Raising a lower bound one operator at a time: 6 electrons in 5 orbitals of carbon suboxide

Carbon suboxide (C₃O₂, SMILES O=C=C=C=O, with its heavy atoms numbered from the left). Bond lengths in Å: O1–C2, C4–O5 1.16; C2–C3, C3–C4 1.27. We keep 6 electrons in 5 localized RHF/6-31G orbitals, and freeze the other 28. Filled in the mean field: 1 = sp(O5), 2 = π(O1–C2), 3 = π(C4–O5). Empty: 4 = π*(O1–C2–C3), 5 = π*(C3–C4–O5).

Let a_p and b_p remove an up and a down electron from orbital p, and E_pq = a_p†a_q + b_p†b_q. Then H = Σ h_pq E_pq + ½ Σ (pq|rs) (E_pq E_rs − δ_qr E_ps) is defined by these rounded integrals, with h_pq = h_qp and (pq|rs) = (qp|rs) = (rs|pq). Any others are set to zero. That can drop small repulsion integrals. With that and the rounding, this H is only a model of the active space. Energies are in millihartree.
h11 = −3207, h22 = −1744, h33 = −2732, h44 = −1192, h55 = −1702, h23 = −12, h24 = −52, h25 = −64, h34 = 85, h35 = −412, h45 = 224
(11|11) = 887, (11|22) = 112, (11|33) = 647, (11|44) = 144, (11|55) = 416, (22|22) = 645, (22|33) = 131, (22|44) = 467, (22|55) = 173, (33|33) = 645, (33|44) = 173, (33|55) = 467, (44|44) = 521, (44|55) = 250, (55|55) = 521
(13|13) = 83, (15|15) = 35, (23|23) = 2, (24|24) = 118, (25|25) = 9, (34|34) = 9, (35|35) = 118, (45|45) = 16
(11|23) = 15, (11|24) = −18, (11|25) = 29, (11|34) = −51, (11|35) = 188, (11|45) = −23, (22|23) = 9, (22|24) = 130, (22|25) = −46, (22|34) = 33, (22|35) = −23, (22|45) = −17, (33|23) = 9, (33|24) = −23, (33|25) = 33, (33|34) = −46, (33|35) = 130, (33|45) = −17, (44|23) = −7, (44|24) = −24, (44|25) = −22, (44|34) = 32, (44|35) = −36, (44|45) = 12, (55|23) = −7, (55|24) = −36, (55|25) = 32, (55|34) = −22, (55|35) = −24, (55|45) = 12
(12|13) = 5, (12|15) = 3, (13|14) = −9, (13|15) = 51, (14|15) = −6, (23|24) = 12, (23|25) = −2, (23|34) = −2, (23|35) = 12, (23|45) = −2, (24|25) = −18, (24|35) = 6, (24|45) = −15, (25|34) = −4, (34|35) = −18, (35|45) = −15

E₀ is the lowest energy of this finite-basis H for N↑ = 3 up and N↓ = 3 down electrons. Write u_p = a_p†a_p and d_p = b_p†b_p for the occupations. ⟨H⟩ is linear in the moments, the expectation values of normal-ordered products, which make up the reduced density matrices (RDMs). As H is real, we can take the state to be real, so that a product and its adjoint have the same moment. We also average every state over exchanging up and down, so that ⟨d1⟩ = ⟨u1⟩ and so on. Minimizing ⟨H⟩ over all values of the moments that meet a chosen set of necessary conditions is a semidefinite program, and gives a lower bound (the variational 2-RDM method, or bootstrap).

The N-representability conditions that we impose are:
- Sum rules: ⟨(N↑ − 3)X⟩ = ⟨(N↓ − 3)X⟩ = 0, where X is 1, a_p†a_q or b_p†b_q.
- Box bounds: a product of occupations has a moment between 0 and 1, and any other moment is within ±0.5.
- ⟨A†A⟩ ≥ 0 for each single operator A that is a product of one or two creators or annihilators.
- The square O†O has ⟨O†O⟩ ≥ 0 for every real combination O of the operators in a chosen basis, so that their moment matrix ⟨A†B⟩ is positive semidefinite. It has a block for each way of changing N↑ and N↓, up to exchanging them: a†a (with b†b and 1), a†b, aa, ba, a†a†, a†b†, a and a†. Complete blocks give the P (pair), Q (hole pair) and G (particle–hole) conditions.

This H is small enough to diagonalize, so we do that first. To make a trial state, we take the main kets of the exact lowest state, and optimize and round their amplitudes. This trial state, which we don't normalize, gives an upper bound. In its kets, pq creates the singlet pair a_p†b_q† + a_q†b_p†, and pp creates a_p†b_p†.
ψ = 200|11 22 33⟩ − 21|11 22 55⟩ − 21|11 33 44⟩ − 5|11 22 35⟩ + 5|11 22 45⟩ + 5|11 33 45⟩ − 4|11 24 33⟩ − 3|22 33 55⟩ + 2|11 44 55⟩ + |11 25 34⟩
Its energy is U ≈ −9825.789, and its correlation energy, counted from its first ket, is 27. The orbitals hold 2.00, 1.98, 1.97, 0.02 and 0.03 electrons. By the gap we mean U minus the lower bound, and by a gain or loss a rise or fall of the lower bound. We also solve with complete blocks beforehand, and use that bound and E₀ to judge our progress and decide when to stop.

We start with the operators that come nearest to annihilating ψ, those whose ⟨A†A⟩ in ψ is under 0.2 times its average over all states with this number and spin:
Block a†a: all but the constant, u1, u2, u3, a4†a1, a4†a2, a4†a3, a5†a1, a5†a2, a5†a3, d1, d2, d3, b4†b1, b4†b2, b4†b3, b5†b1, b5†b2 and b5†b3
Block a†b: all but a4†b1, a4†b2, a4†b3, a5†b1, a5†b2 and a5†b3
Block aa: all but a2a1, a3a1 and a3a2
Block ba: all but b1a1, b2a1, b3a1, b1a2, b2a2, b3a2, b1a3, b2a3 and b3a3
Block a†a†: all but a4†a5†
Block a†b†: all but a4†b4†, a4†b5†, a5†b4† and a5†b5†
Block a: a4, a5
Block a†: a1†, a2†, a3†
The bound is then −10220.

At each step we look for single operators or small groups that would rule out the current minimizer, and shortlist them, mainly by cheap estimates that use ψ. We try each candidate by solving again, and keep the one that raises the bound most per operator. Those that we show or work through are picked afterwards: the winner, and a sample that favours large gains and violations. Choices are made before rounding, and ties or very near ties are broken arbitrarily. Gains, losses and computed bounds follow from the rounded gaps, so a very small gain or loss shows as zero. Moments, matrix entries, weights and other diagnostics are each rounded from unrounded values, so they can disagree in the last digits, or show as zero when small. Numbers are computed in floating point unless they are called proved. Proved bounds are rounded outwards, and the windows between them come from the printed numbers, as do percentages. By the minimizer we mean the optimal moments, taken near their analytic centre if they aren't unique.

The dual solution is a certificate: it writes ⟨H⟩ as the bound plus nonnegative terms, such as weighted squares. A term's slack is its value in ψ, so the slacks add up to the gap and show where the bound, or ψ, falls short. In a tight certificate, an operator's square can therefore have a large weight only if the operator nearly annihilates ψ. A certificate's split into squares isn't unique, so squares that we quote in different places can come from different splits. In tables, O combines the new operators, and perhaps some already in the basis, so that its square has a negative average at the minimizer.

Step 1. The gap is 394. We try 30 candidates, and show 10.
Slack in each block or other part of the certificate, leaving out any that rounds to zero: box bounds 370, single operators 7, a†a 5, a†b 2, ba 2, a†b† 8.
Terms with most slack, taking at most one from each block: 236(0.5 + ⟨a2†b2†b4a4⟩) has 94; 236(0.5 + ⟨a3†b3†b5a5⟩) has 94; 72(0.5 − ⟨a2†b2†b5a4⟩) has 34.
add | O | ⟨O†O⟩ | in ψ | gain
a4†a2 | a3†a5 − u4 + 0.7 a4†a2 | −0.91 | 0.53 | 169
b4†b2 | a2†a4 − a2†a5 + 0.7 b4†b2 | −0.91 | 0.32 | 169
b5†b2 | a2†a5 − a3†a4 − b3†b4 + b5†b2 | −2.0 | 1.0 | 78
a4†b3 | a2†b3 − a2†b5 + 0.7 a4†b3 | −0.91 | 0.52 | 61
b2a2 | b2a2 + b4a4 − b5a4 + b5a5 | −2.0 | 0.77 | 152
b2a3 | b4a3 + b5a3 − 0.7 b2a3 | −0.91 | 0.51 | 27
b3a3 | b5a3 − b4a4 − 0.7 b3a3 | −0.91 | 0.53 | 148
a4†b5† | a1†b1† + a2†b2† + a3†b3† − a4†b5† | −2.0 | 0.91 | 109
a5†b4† | a1†b1† + a2†b2† + a3†b3† − a5†b4† | −2.0 | 0.91 | 109
a5†b5† | a1†b1† + a2†b2† + a3†b3† + a5†b5† | −2.0 | 0.78 | 152
We keep a4†a2, which moves an electron from π(O1–C2) to π*(O1–C2–C3). To see why b2†b4 and a4†a2 go together, note that b2†b4|11 33 44⟩ = a4†a2|11 22 33⟩. These kets have amplitudes −21 and 200 in ψ, so they cancel in b2†b4 + 0.1 a4†a2. Its square averages to 0.0011 in ψ, against 0.012 for b2†b4 alone. The new certificate has a4†a2 in the square of b2†b4 − 0.31 b2†b5 + 0.19 a4†a2 + 0.17 a3†a5 + …, with weight 620, and its cross terms with a4†a2 supply all of the coefficient 236 of ⟨a2†b2†b4a4⟩ in ⟨H⟩.

Step 2. The gap is 224.7. We try 24 candidates.
Slack by part: box bounds 202, a†a 8, a†b 5, ba 2, a†a† 1, a†b† 7.
As a check, we then solve for each operator not yet in block a†a, with these gains: the constant → 1.9; u1 → 1.9; u2 → 2.0; u3 → 2.0; a4†a1 → 11.7; a4†a3 → 44.5; a5†a1 → 46.4; a5†a2 → 19.6; a5†a3 → 105.3; d1 → 1.9; d2 → 2.0; d3 → 1.9; b4†b1 → 11.7; b4†b2 → 0.4; b4†b3 → 44.5; b5†b1 → 46.4; b5†b2 → 18.0; b5†b3 → 105.4.
And for each not yet in block a†b: a4†b1 → 11.7; a4†b2 → 9.0; a4†b3 → 36.3; a5†b1 → 46.5; a5†b2 → 10.9; a5†b3 → 113.1.
And for each not yet in block aa: a2a1 → 0.0; a3a1 → 1.5; a3a2 → 1.9.
And for each not yet in block ba: b1a1 → 40.6; b2a1 → 0.0; b3a1 → 1.5; b1a2 → 0.0; b2a2 → 15.5; b3a2 → 8.2; b1a3 → 1.5; b2a3 → 8.2; b3a3 → 131.2.
And for each not yet in block a†a†: a4†a5† → 1.9.
And for each not yet in block a†b†: a4†b4† → 14.9; a4†b5† → 56.5; a5†b4† → 56.5; a5†b5† → 144.0.
And for each not yet in block a: a1 → 0.0; a2 → 0.0; a3 → 1.5.
The best of these is also the best of our candidates. We keep a5†b5†, which puts a pair into π*(C3–C4–O5). Note that a3†b3†|11 22 55⟩ = a5†b5†|11 22 33⟩. These kets have amplitudes −21 and 200 in ψ, so they cancel in a3†b3† + 0.1 a5†b5†. Its square averages to 0.0012 in ψ, against 0.012 for a3†b3† alone. The new certificate has a5†b5† in the square of a3†b3† + 0.3 a1†b1† + 0.16 a5†b5† + 0.08 a2†b2† + …, with weight 743, and its cross terms with a5†b5† supply all of the coefficient 236 of ⟨a3†b3†b5a5⟩ in ⟨H⟩.

Step 3. The gap is 80.7. We try 25 candidates, and show 8.
Terms with most slack: 72(0.5 − ⟨a3†b3†b5a4⟩) has 34; 24(0.5 − ⟨a1†b1†b5a4⟩) has 12.
The off-diagonal moments that lower the minimizer's energy most, relative to ψ, are ⟨a3†b3†b5a4⟩ = 0.5 (0.02 in ψ; coefficient −72 in ⟨H⟩, counting every term with this moment), ⟨a2†b2†b4a4⟩ = −0.16 (−0.10 in ψ; coefficient 236 in ⟨H⟩) and ⟨d1a3†a5⟩ = −0.038 (−0.022 in ψ; coefficient 752 in ⟨H⟩).
The minimizer has ⟨a2†b3†b4a5⟩ = 0.5 (0.00 in ψ; coefficient −16 in ⟨H⟩) and ⟨a3†b3†b5a4⟩ = 0.5 (0.02 in ψ; coefficient −72 in ⟨H⟩). For A = a3†b5, B = a4†b2, C = a4†b3 and D = a5†b3,
⟨A†A⟩ = ⟨u5⟩ − ⟨u3d5⟩ = 0.02
⟨A†B⟩ = −⟨a2†b3†b4a5⟩ = −0.5, ⟨B†B⟩ = ⟨u2⟩ − ⟨u2d4⟩ = 0.95
⟨A†C⟩ = −⟨a3†b3†b5a4⟩ = −0.5, ⟨B†C⟩ = ⟨a2†a3⟩ − ⟨d4a2†a3⟩ = 0.00, ⟨C†C⟩ = ⟨u3⟩ − ⟨u3d4⟩ = 0.95
⟨A†D⟩ = −⟨a3†b3†b5a5⟩ = 0.14, ⟨B†D⟩ = −⟨a2†b5†b4a3⟩ = 0.00, ⟨C†D⟩ = −⟨d3a4†a5⟩ = 0.01, ⟨D†D⟩ = ⟨u3⟩ − ⟨u3d5⟩ = 0.97
So O = A + 0.4B + 0.4C − 0.1D has ⟨O†O⟩ = −0.50, against 0.29 in ψ.
Adding a4†b2, a4†b3 and a5†b3 would constrain ⟨a3†b3†b5a4⟩, ⟨a3†b3†b4a4⟩ and ⟨a2†b3†b4a5⟩, whose box-bound terms have slack 34 + 9 + 8 = 51. They gain 52.8, and separately they gain 11.5, 35.4 and 39.2.
Other candidates:
add | O | ⟨O†O⟩ | in ψ | gain
a5†a2 | b3†b4 − 0.4 a5†a2 | −0.25 | 0.15 | 9.2
b4†b1 | a1†a5 − 0.4 b4†b1 | −0.24 | 0.16 | 11.5
b4†b3 | a2†a5 − a3†a4 − 0.8 b4†b3 | −1.0 | 0.62 | 42.3
b2a3 | b5a4 − 0.4 b2a3 | −0.23 | 0.15 | 6.2
b3a3 | b4a4 − 0.9 b5a4 + 0.7 b3a3 | −0.83 | 0.47 | 40.6
a4†b5† | a1†b1† + a3†b2† − 0.7 a4†b5† | −0.92 | 0.47 | 55.5
a5†b4† | a1†b1† + a2†b3† − 0.7 a5†b4† | −0.92 | 0.47 | 55.5
We keep a4†b5†, which puts a pair into π*(O1–C2–C3) and π*(C3–C4–O5).

Step 4. The gap is 25.17. We try 24 candidates.
Slack by part: box bounds 9.0, a†a 7.4, a†b 3.0, ba 0.6, a†a† 0.2, a†b† 5.0.
Terms with most slack: 18(0.5 + ⟨a3†b3†b4a4⟩) has 9; the square of b2†b4 + 0.19 a4†a2 + 0.18 a3†a5 − 0.16 b2†b5 + … with weight 606 has 5; the square of a3†b3† + 0.67 a2†b2† + 0.31 a4†b2† + 0.29 a2†b4† + … with weight 336 has 3.5.
Off the diagonal, the energy is lowered most by ⟨a2†b2†b4a4⟩ = −0.16 (−0.10 in ψ; coefficient 236 in ⟨H⟩), ⟨d1a3†a5⟩ = −0.034 (−0.022 in ψ; coefficient 752 in ⟨H⟩) and ⟨a3†b3†b4a4⟩ = −0.5 (0.00 in ψ; coefficient 18 in ⟨H⟩).
As a check, we then solve for each operator not yet in block a†a, with these gains: the constant → 0.10; u1 → 0.10; u2 → 0.14; u3 → 0.20; a4†a1 → 0.00; a4†a3 → 8.93; a5†a1 → 0.00; a5†a2 → 1.53; a5†a3 → 0.73; d1 → 0.10; d2 → 0.10; d3 → 0.24; b4†b1 → 0.00; b4†b2 → 0.29; b4†b3 → 8.95; b5†b1 → 0.00; b5†b2 → 0.35; b5†b3 → 1.35.
And for each not yet in block a†b: a4†b1 → 0.00; a4†b2 → 3.33; a4†b3 → 8.08; a5†b1 → 0.00; a5†b2 → 0.16; a5†b3 → 0.07.
And for each not yet in block aa: a2a1 → 0.00; a3a1 → 0.00; a3a2 → 0.18.
And for each not yet in block ba: b1a1 → 0.01; b2a1 → 0.00; b3a1 → 0.00; b1a2 → 0.00; b2a2 → 5.33; b3a2 → 0.02; b1a3 → 0.00; b2a3 → 0.02; b3a3 → 12.92.
And for each not yet in block a†a†: a4†a5† → 0.19.
And for each not yet in block a†b†: a4†b4† → 15.31; a5†b4† → 0.17.
The best of these is also the best of our candidates. We keep a4†b4†, which puts a pair into π*(O1–C2–C3). Note that a2†b2†|11 33 44⟩ = a4†b4†|11 22 33⟩. These kets have amplitudes −21 and 200 in ψ, so they cancel in a2†b2† + 0.1 a4†b4†. Its square averages to 0.0013 in ψ, against 0.012 for a2†b2† alone. The new certificate has a4†b4† in the square of a2†b2† + 0.18 a2†b4† − 0.17 a2†b3† + 0.13 a4†b4† + …, with weight 551, and its cross terms with a4†b4† supply 141 of the coefficient 236 of ⟨a2†b2†b4a4⟩ in ⟨H⟩.

If a square averages to −v at the minimizer, forcing it up to zero should raise the bound by about kv²/2, where k is its stiffness. A new operator often gains more than that, since it allows other squares too. One extra solve gives the stiffness of every square: 1/k = gᵀ(∇²Φ)⁻¹g, where g is the gradient of that average with respect to the independent moments, and Φ = −μ Σ log det is the interior-point solver's barrier, summed over the blocks and scalar inequalities, at the central path's point with μ = gap/200. These estimates can be a poor guide, so we leave them out at steps where box bounds account for much of the gap.

Step 5. The gap is 9.86. We try 24 candidates, and show 11.
(a) The minimizer has ⟨a2†a3†a5a4⟩ = −0.07 (0.00 in ψ; coefficient 40 in ⟨H⟩) and ⟨a2†b2†b4a4⟩ = −0.128 (−0.103 in ψ; coefficient 236 in ⟨H⟩). For A = b2†b4, B = a3†a5, C = a4†a2 and D = 1,
⟨A†A⟩ = ⟨u4⟩ − ⟨u2u4⟩ = 0.01954
⟨A†B⟩ = ⟨a2†b5†b3a4⟩ = 0.00397, ⟨B†B⟩ = ⟨u5⟩ − ⟨u3u5⟩ = 0.0194
⟨A†C⟩ = ⟨a2†b2†b4a4⟩ = −0.1282, ⟨B†C⟩ = ⟨a2†a3†a5a4⟩ = −0.0712, ⟨C†C⟩ = ⟨u2⟩ − ⟨u2u4⟩ = 0.978
⟨A†D⟩ = ⟨a2†a4⟩ = −0.0257, ⟨B†D⟩ = ⟨a3†a5⟩ = −0.029, ⟨C†D⟩ = ⟨a2†a4⟩ = −0.026, ⟨D†D⟩ = 1
So O = A + 0.4B + 0.16C + 0.04D has ⟨O†O⟩ = −0.0010, against 0.0059 in ψ.
Adding the constant would give the enlarged matrix the lowest eigenvalue −0.0018, whose eigenvector's square has stiffness 160000, which suggests a gain of 0.26. It gains 0.49.
(b) The minimizer has ⟨u5d5⟩ = 0.003 (0.011 in ψ), ⟨a3†b3†b5a5⟩ = −0.131 (−0.103 in ψ; coefficient 236 in ⟨H⟩) and ⟨u3d3⟩ = 0.98. For O = b5a5 + 0.1 b3a3,
⟨O†O⟩ = ⟨u5d5⟩ + 0.01⟨u3d3⟩ + 0.2⟨a3†b3†b5a5⟩ = 0.0030 + 0.0098 − 0.0262 = −0.0134, against 0.0003 in ψ.
Adding b3a3 would give eigenvalue −0.016 and stiffness 25000, so we expect 3.2. It gains 3.78.
(c) The minimizer has ⟨a2†a3†a5a4⟩ = −0.071 (0.00 in ψ; coefficient 40 in ⟨H⟩), ⟨u2u3⟩ = 0.96 and ⟨u4u5⟩ = 0.0025. For O = a5a4 + 0.07 a3a2,
⟨O†O⟩ = ⟨u4u5⟩ + 0.0049⟨u2u3⟩ + 0.14⟨a2†a3†a5a4⟩ = 0.0025 + 0.0047 − 0.0099 = −0.0027, against 0.0042 in ψ.
Adding a3a2 would give eigenvalue −0.0036 and stiffness 46000, so we expect 0.30. It gains 0.55.
Gains from other candidates: u3 → 0.48; a4†a3 → 0.77; d2 → 0.52; b4†b3 → 0.80; b5†b3 → 1.95; a4†b3 → 0.08; b2a2 → 3.57; a5†b4† → 0.92.
We keep b3a3, which takes a pair from π(C4–O5). Note that b5a5|11 22 55⟩ = b3a3|11 22 33⟩. These kets have amplitudes −21 and 200 in ψ, so they cancel in b5a5 + 0.1 b3a3. Its square averages to 0.00027 in ψ, against 0.011 for b5a5 alone. The new certificate has b3a3 in the square of b5a5 + 0.12 b3a3 + 0.07 b5a3 + 0.07 b3a5 + …, with weight 414, and its cross terms with b3a3 supply 101 of the coefficient 236 of ⟨a3†b3†b5a5⟩ in ⟨H⟩.

Step 6. The gap is 6.08. We try 27 candidates.
Off the diagonal, the energy is lowered most by ⟨d2a2†a4⟩ = −0.029 (−0.019 in ψ; coefficient 520 in ⟨H⟩), ⟨a2†a5⟩ = 0.015 (0.000 in ψ; coefficient −256 in ⟨H⟩), ⟨d1a3†a5⟩ = −0.026 (−0.022 in ψ; coefficient 752 in ⟨H⟩) and ⟨a2†a3†a5a4⟩ = −0.09 (0.00 in ψ; coefficient 40 in ⟨H⟩).
As a check, we then solve for each operator not yet in block a†a, with these gains: the constant → 0.56; u1 → 0.55; u2 → 0.60; u3 → 0.52; a4†a1 → 0.00; a4†a3 → 0.79; a5†a1 → 0.00; a5†a2 → 1.49; a5†a3 → 0.73; d1 → 0.56; d2 → 0.58; d3 → 0.53; b4†b1 → 0.00; b4†b2 → 0.00; b4†b3 → 0.80; b5†b1 → 0.00; b5†b2 → 0.79; b5†b3 → 1.83.
And for each not yet in block a†b: a4†b1 → 0.00; a4†b2 → 0.15; a4†b3 → 0.00; a5†b1 → 0.01; a5†b2 → 0.00; a5†b3 → 0.43.
And for each not yet in block aa: a2a1 → 0.00; a3a1 → 0.00; a3a2 → 0.77.
And for each not yet in block ba: b1a1 → 0.16; b2a1 → 0.00; b3a1 → 0.00; b1a2 → 0.00; b2a2 → 1.77; b3a2 → 0.01; b1a3 → 0.00; b2a3 → 0.01.
And for each not yet in block a†a†: a4†a5† → 0.77.
And for each not yet in block a†b†: a5†b4† → 0.71.
The best of these is also the best of our candidates. We keep b5†b3, which moves an electron from π(C4–O5) to π*(C3–C4–O5). Note that a3†a5|11 22 55⟩ = b5†b3|11 22 33⟩. These kets have amplitudes −21 and 200 in ψ, so they cancel in a3†a5 + 0.1 b5†b3. Its square averages to 0.0013 in ψ, against 0.012 for a3†a5 alone.

Step 7. The gap is 4.25. We try 31 candidates, and show 7.
The minimizer has ⟨u4d5⟩ = 0.0103 (0.001 in ψ), ⟨u2⟩ = 0.9838, ⟨u3⟩ = 0.9826, ⟨u4⟩ = 0.0157, ⟨u5⟩ = 0.0185, ⟨u2u3⟩ = 0.9687, ⟨u2u5⟩ = 0.0145, ⟨u2d4⟩ = 0.0026, ⟨u3u5⟩ = 0.0022 and ⟨u3d4⟩ = 0.0147. For O = u4 − 0.9 d5 + 0.7 d2 − 0.7 d3,
⟨O†O⟩ = ⟨u4⟩ + 0.81⟨u5⟩ + 0.49⟨u2⟩ + 0.49⟨u3⟩ − 1.8⟨u4d5⟩ + 1.4⟨u2d4⟩ − 1.4⟨u3d4⟩ − 1.26⟨u2u5⟩ + 1.26⟨u3u5⟩ − 0.98⟨u2u3⟩ = 0.9942 (diagonal) − 1.0003 (cross terms) = −0.0061, against 0.0034 in ψ.
Adding d2 and d3 would give eigenvalue −0.0067 and stiffness 42000, so we expect 0.94. They gain 1.52, and separately they gain 0.53 and 0.49.
Other candidates:
add | lowest eigenvector of the enlarged matrix | eigenvalue −v | eigenvector's square in ψ | k | kv²/2 | gain
1 | 0.8 b2†b4 + 0.4 a3†a5 − 0.3 b2†b5 + 0.05 + … | −0.0021 | 0.0023 | 170000 | 0.37 | 0.50
u2, u3, d3 | 0.5 u2 + 0.4 u4 + 0.4 d4 − 0.3 u5 + … | −0.0075 | 0.0015 | 30000 | 0.84 | 1.54
a5†a2 | 0.8 b2†b4 + 0.4 a3†a4 + 0.2 b3†b4 − 0.05 a5†a2 + … | −0.0021 | 0.0023 | 210000 | 0.46 | 0.55
a4†b2, a5†b2 | 0.9 a2†b4 + 0.3 a5†b4 + 0.3 a2†b2 − 0.2 a3†b5 + … | −0.0034 | 0.0022 | 51000 | 0.29 | 0.86
b2a2 | 0.9 b4a4 − 0.2 b5a4 − 0.2 b4a5 + 0.1 b2a2 + … | −0.011 | 0.0008 | 29000 | 1.8 | 1.68
a5†b4† | 0.7 a3†b3† + 0.6 a2†b2† − 0.2 a2†b4† − 0.06 a5†b4† + … | −0.0031 | 0.0023 | 170000 | 0.82 | 0.71
We keep b2a2, which takes a pair from π(O1–C2).

Step 8. The gap is 2.568. We try 30 candidates.
Terms with most slack: the square of a3†b3† + 0.98 a2†b2† + 0.51 a1†b1† − 0.42 a2†b3† + … with weight 269 has 0.9; the square of a3†a5 + 0.94 b2†b4 − 0.52 d4 − 0.51 u5 + … with weight 68 has 0.45; the square of b5a5 + 0.52 b4a4 − 0.17 b5a4 − 0.17 b4a5 + … with weight 307 has 0.20.
As a check, we then solve for each operator not yet in block a†a, with these gains: the constant → 0.444; u1 → 0.444; u2 → 0.443; u3 → 0.445; a4†a1 → 0.000; a4†a3 → 0.037; a5†a1 → 0.000; a5†a2 → 0.147; a5†a3 → 0.024; d1 → 0.444; d2 → 0.447; d3 → 0.442; b4†b1 → 0.000; b4†b2 → 0.034; b4†b3 → 0.157; b5†b1 → 0.000; b5†b2 → 0.047.
And for each not yet in block a†b: a4†b1 → 0.000; a4†b2 → 0.041; a4†b3 → 0.004; a5†b1 → 0.000; a5†b2 → 0.004; a5†b3 → 0.058.
And for each not yet in block ba: b1a1 → 0.144; b2a1 → 0.000; b3a1 → 0.000; b1a2 → 0.000; b3a2 → 0.020; b1a3 → 0.000; b2a3 → 0.020.
And for each not yet in block a†b†: a5†b4† → 0.336.
The best of these is also the best of our candidates. We keep d2, which counts the down electrons in π(O1–C2).

Step 9. The gap is 2.121. We try 31 candidates, and show 8.
(a) The minimizer has ⟨a3†b3†b5a5⟩ = −0.1050 (−0.1033 in ψ; coefficient 236 in ⟨H⟩), ⟨a1†b1†b5a5⟩ = −0.0197 (−0.015 in ψ; coefficient 70 in ⟨H⟩), ⟨u1d1⟩ = 1.00, ⟨u3d3⟩ = 0.985, ⟨u5d5⟩ = 0.01136 and ⟨a1†b1†b3a3⟩ = 0.002. For O = b5a5 + 0.1 b3a3 + 0.02 b1a1,
⟨O†O⟩ = ⟨u5d5⟩ + 0.01⟨u3d3⟩ + 0.0004⟨u1d1⟩ + 0.2⟨a3†b3†b5a5⟩ + 0.04⟨a1†b1†b5a5⟩ + 0.004⟨a1†b1†b3a3⟩ = 0.011360 + 0.009850 + 0.000400 − 0.021000 − 0.000788 + 0.000008 = −0.000170, against 0.000088 in ψ.
Adding b1a1 would give eigenvalue −0.00042 and stiffness 1500000, so we expect 0.13. It gains 0.138.
(b) The minimizer has ⟨a3†b3†b5a4⟩ = 0.030 (0.024 in ψ; coefficient −72 in ⟨H⟩). For A = a3†b3†, B = a5†b5†, C = a4†b5† and D = a5†b4†,
⟨A†A⟩ = 1 − 2⟨u3⟩ + ⟨u3d3⟩ = 0.01249
⟨A†B⟩ = ⟨a3†b3†b5a5⟩ = −0.1050, ⟨B†B⟩ = 1 − 2⟨u5⟩ + ⟨u5d5⟩ = 0.983
⟨A†C⟩ = ⟨a3†b3†b5a4⟩ = 0.0304, ⟨B†C⟩ = −⟨a4†a5⟩ + ⟨d5a4†a5⟩ = 0.004, ⟨C†C⟩ = 1 − ⟨u4⟩ − ⟨u5⟩ + ⟨u4d5⟩ = 0.97
⟨A†D⟩ = ⟨a3†b3†b5a4⟩ = 0.0304, ⟨B†D⟩ = −⟨a4†a5⟩ + ⟨d5a4†a5⟩ = 0.004, ⟨C†D⟩ = ⟨a4†b5†b4a5⟩ = 0.00, ⟨D†D⟩ = 1 − ⟨u4⟩ − ⟨u5⟩ + ⟨u4d5⟩ = 0.97
So O = A + 0.1B − 0.03C − 0.03D has ⟨O†O⟩ = −0.00063, against 0.000086 in ψ.
Adding a5†b4† would give eigenvalue −0.0018 and stiffness 190000, so we expect 0.31. It gains 0.350.
Gains from other candidates: a4†a3 → 0.021; b4†b3 → 0.243; b5†b2 → 0.030; a4†b2 and a5†b3 → 0.075; a4†b3 and a5†b3 → 0.082; b2a3 → 0.010.
We keep a5†b4†, which puts a pair into π*(O1–C2–C3) and π*(C3–C4–O5).

Step 10. The gap is 1.771. We try 27 candidates, and show 9.
Terms with most slack: the square of a3†a5 + 0.7 b2†b4 − 0.44 b2†b5 − 0.39 u5 + … with weight 134 has 0.39; the square of a2†b3† − a3†b2† − 0.11 a3†b5† + 0.11 a5†b3† + … with weight 73 has 0.31; the square of b5a5 + 0.26 b4a4 − 0.12 b5a3 − 0.12 b3a5 + … with weight 282 has 0.11.
add | eigenvector | −v | in ψ | k | kv²/2 | gain
u1 | 0.5 u1 − 0.5 d2 − 0.4 d4 − 0.3 a3†a4 + … | −0.00019 | 0.00034 | 490000 | 0.009 | 0.033
a5†a3 | 0.7 b3†b5 + 0.7 b2†b4 + 0.1 a3†a5 + 0.09 a5†a3 + … | −0.0029 | 0.0012 | 50000 | 0.21 | 0.379
b4†b2 | 0.7 a3†a5 + 0.7 a2†a4 − 0.2 u5 + 0.09 b4†b2 + … | −0.0029 | 0.0013 | 51000 | 0.21 | 0.379
b4†b3 | 0.7 a2†a5 + 0.6 a3†a5 + 0.2 a2†a4 − 0.04 b4†b3 + … | −0.0014 | 0.0014 | 130000 | 0.13 | 0.233
b5†b2 | 0.9 a3†a4 + 0.3 b3†b4 + 0.2 a3†a5 − 0.03 b5†b2 + … | −0.00082 | 0.0018 | 140000 | 0.047 | 0.099
a4†b2 | 0.7 a2†b4 − 0.5 a5†b5 − 0.4 a3†b5 − 0.09 a4†b2 + … | −0.0014 | 0.00093 | 37000 | 0.036 | 0.058
a4†b2, a5†b3 | 0.7 a3†b5 − 0.7 a2†b4 + 0.1 a4†b2 − 0.1 a5†b3 + … | −0.0068 | 0.0014 | 8200 | 0.19 | 0.246
a4†b3 | 0.6 a3†b3 − 0.4 a2†b2 − 0.4 a2†b5 + 0.015 a4†b3 + … | −0.00017 | 0.00047 | 780000 | 0.011 | 0.018
b1a1 | b5a5 + 0.1 b3a3 − 0.06 b5a4 + 0.019 b1a1 + … | −0.00037 | 0.00017 | 1800000 | 0.12 | 0.100
We keep a5†a3, which moves an electron from π(C4–O5) to π*(C3–C4–O5).

Step 11. The gap is 1.392. We try 28 candidates, and show 9.
Slack by part: a†a 0.49, a†b 0.03, ba 0.31, a†a† 0.15, a†b† 0.41.
add | eigenvector | −v | in ψ | k | kv²/2 | gain
1 | 0.5 d2 + 0.4 d4 + 0.3 a3†a4 − 0.5 + … | −0.00040 | 0.00012 | 930000 | 0.074 | 0.217
u3 | 0.5 u3 − 0.5 d2 + 0.3 u5 − 0.3 d4 + … | −0.00088 | 0.00024 | 170000 | 0.066 | 0.154
a4†a3, d3, b4†b3 | 0.6 a2†a5 + 0.5 b2†b5 + 0.3 b3†b5 + 0.3 a3†a5 + … | −0.0016 | 0.0012 | 64000 | 0.082 | 0.392
a4†a3, b4†b3 | 0.6 a2†a5 + 0.6 b2†b5 + 0.3 a3†a5 + 0.3 b3†b5 + … | −0.0014 | 0.0016 | 53000 | 0.052 | 0.154
a5†a2 | 0.7 b3†b4 + 0.4 b3†b5 + 0.4 b2†b4 − 0.04 a5†a2 + … | −0.00058 | 0.00093 | 150000 | 0.025 | 0.046
d3 | 0.5 d3 − 0.5 d2 − 0.3 a3†a4 + 0.3 u5 + … | −0.00089 | 0.00026 | 210000 | 0.083 | 0.168
b4†b2 | 0.6 a2†a4 + 0.6 b2†b4 − 0.3 b3†b4 + 0.07 b4†b2 + … | −0.00060 | 0.0010 | 820000 | 0.15 | 0.123
a4†b2, a5†b3 | 0.7 a3†b5 − 0.7 a2†b4 − 0.1 a5†b3 + 0.1 a4†b2 + … | −0.0053 | 0.0013 | 6400 | 0.090 | 0.105
a4†a5† | 0.7 a2†a4† − 0.7 a3†a5† + 0.1 a3†a4† − 0.01 a4†a5† + … | −0.000080 | 0.00039 | 2700000 | 0.009 | 0.022
We keep the constant.

Step 12. The gap is 1.175. We try 25 candidates, and show 6.
Terms with most slack: the square of b2†b4 − d4 − 0.96 d2 + 1.03 + … with weight 170 has 0.35; the square of b4a2 + b2a4 − 0.83 b5a5 + 0.73 b5a3 + … with weight 78 has 0.10.
add | eigenvector | −v | in ψ | k | kv²/2 | gain
a4†a3 | 0.7 b3†b5 + 0.5 b2†b5 + 0.3 a2†a5 − 0.03 a4†a3 + … | −0.00058 | 0.00044 | 370000 | 0.062 | 0.152
b4†b2 | 0.6 a2†a4 + 0.6 b2†b4 − 0.3 b3†b4 + 0.07 b4†b2 + … | −0.00037 | 0.00087 | 1100000 | 0.075 | 0.071
a4†b2, a5†b3 | 0.7 a3†b5 − 0.7 a2†b4 − 0.09 a5†b3 + 0.09 a4†b2 + … | −0.0037 | 0.00087 | 6300 | 0.043 | 0.042
a4†b3, a5†b3 | 0.8 a3†b5 − 0.4 a2†b5 − 0.3 a4†b4 − 0.3 a2†b4 + … | −0.0011 | 0.00037 | 37000 | 0.022 | 0.046
a5†b3 | 0.7 a3†b5 − 0.4 a2†b5 − 0.4 a4†b4 − 0.08 a5†b3 + … | −0.00067 | 0.00050 | 40000 | 0.009 | 0.019
b1a1 | b5a5 + 0.1 b3a3 − 0.06 b4a4 + 0.017 b1a1 + … | −0.00028 | 0.00015 | 2300000 | 0.090 | 0.066
We keep a4†a3, which moves an electron from π(C4–O5) to π*(O1–C2–C3).

With 12 operators added, the bound is −9826.812 and the gap is 1.023. We stop here, because little is left to gain in this way.

To judge what completing one block would gain, we can add up kv²/2 over the negative eigenvectors that it would have at the last minimizer:
block | lowest eigenvalue | Σ kv²/2 | gain
a†a | −0.00089 | 0.14 | 0.279
a†b | −0.0030 | 0.037 | 0.072
aa | 0.0001 | 0 | 0.000
ba | −0.00023 | 0.032 | 0.031
a†a† | −0.000028 | 0.003 | 0.007
Completing every block, which gives all of P, Q and G, would leave a gap of 0.638. Adding the T1 and T2 conditions as well, ⟨O†O + OO†⟩ ≥ 0 for every cubic O, would leave 0.519.

To see which of the first 11 choices still matter, we take each out of the final basis in turn:
operators | gain when added | loss if removed now
a4†a2 | 169 | 1.091
a5†b5† | 144.0 | 36.2
a4†b5† | 55.5 | 0.682
a4†b4† | 15.31 | 2.55
b3a3 | 3.78 | 0.091
b5†b3 | 1.83 | 0.681
b2a2 | 1.68 | 0.160
d2 | 0.447 | 0.292
a5†b4† | 0.350 | 0.682
a5†a3 | 0.379 | 0.558
1 | 0.217 | 0.289

Call an orbital full if it holds over 1.5 electrons in ψ, empty if under 0.5, and otherwise half-full. This is what the bound loses when a whole class of operators is taken out of the basis, leaving aside the constant and any linear operators:
takes electrons from | puts them into | operators | loss
full | full | 22 | 0.353
empty | full | 18 | 21.26
full | empty | 4 | 20.65
empty | empty | 12 | 0.613
empty, full | – | 18 | 0.171
empty, empty | – | 5 | 0.472
full, full | – | 2 | 0.278
– | full, full | 12 | 78.5
– | empty, full | 18 | 1.284
– | empty, empty | 4 | 64.5

A cheaper search takes the candidate with the highest score per operator at each step, without trying the others. Let −v be the lowest eigenvalue that the candidate's block would have at the minimizer, and s the average in ψ of that eigenvector's square. From the same start, each score picks up to 12 operators, and stops sooner if it finds no candidate that fits. These are its picks, and the gap after each:
By the violation v: b2a2 → 241.8; b3a3 → 106.1; a4†b5† → 75.0; a5†b5† → 27.56; a4†a2 → 7.96; a4†b4† → 4.31; b5†b3 → 2.568; d2 → 2.121; a5†b4† → 1.771; a4†b2 and a5†b3 → 1.525; a5†a3 → 1.287.
By the relative violation v/(v + s): b2a2 → 241.8; b3a3 → 106.1; a4†b4† → 94.3; a4†b5† → 61.8; a5†b5† → 22.19; a5†b4† → 21.81; b1a1 → 21.69; a4†a5† → 4.39; a5†a1 → 4.39; a4†a2 → 3.32; b5†b3 → 2.108; a4†b2 → 1.995.
By their product v²/(v + s): b2a2 → 241.8; b3a3 → 106.1; a4†b5† → 75.0; a5†b5† → 27.56; a4†a2 → 7.96; a4†b4† → 4.31; b5†b3 → 2.568; a4†b2 and a5†b3 → 2.470; a5†b4† → 1.889; a5†a3 and d2 → 1.287.
The search above left 1.023 after 12 operators.

The sum-of-squares certificate for the conditions that we chose, rounded to rational numbers and verified in exact arithmetic, proves E₀ ≥ −9826.813. These are some of its main squares:
weight | operator | slack
776 | a2†b2† + 0.17 a2†b4† + 0.17 a4†b2† + 0.1 a4†b4† + … | 0.07
609 | d2 + 0.87 d4 + 0.22 u4 − 1.01 + … | 0.15
475 | b3†b5 + 0.17 a3†a5 + 0.13 b2†b4 − 0.11 d4 + … | 0.08
422 | a3†b3† + 0.28 a3†b5† + 0.28 a5†b3† + 0.09 a2†b3† + … | 0.04
241 | b4a4 + 0.11 b5a5 + 0.1 b2a2 − 0.06 b4a2 + … | 0.04
149 | a3†a5 − 0.82 a2†a5 − 0.5 b2†b5 + 0.34 b2†b4 + … | 0.17
Since a2†b2† puts an electron into the nearly full π(O1–C2), it nearly annihilates ψ, and its square averages to only 0.012 there.

With the trial state, we have proved −9826.813 ≤ E₀ ≤ −9825.789, a window of 1.024, or 3.8% of ψ's correlation energy. Our earlier diagonalization gave E₀ ≈ −9826.308, so the lower bound is off by 0.505 and the upper by 0.519.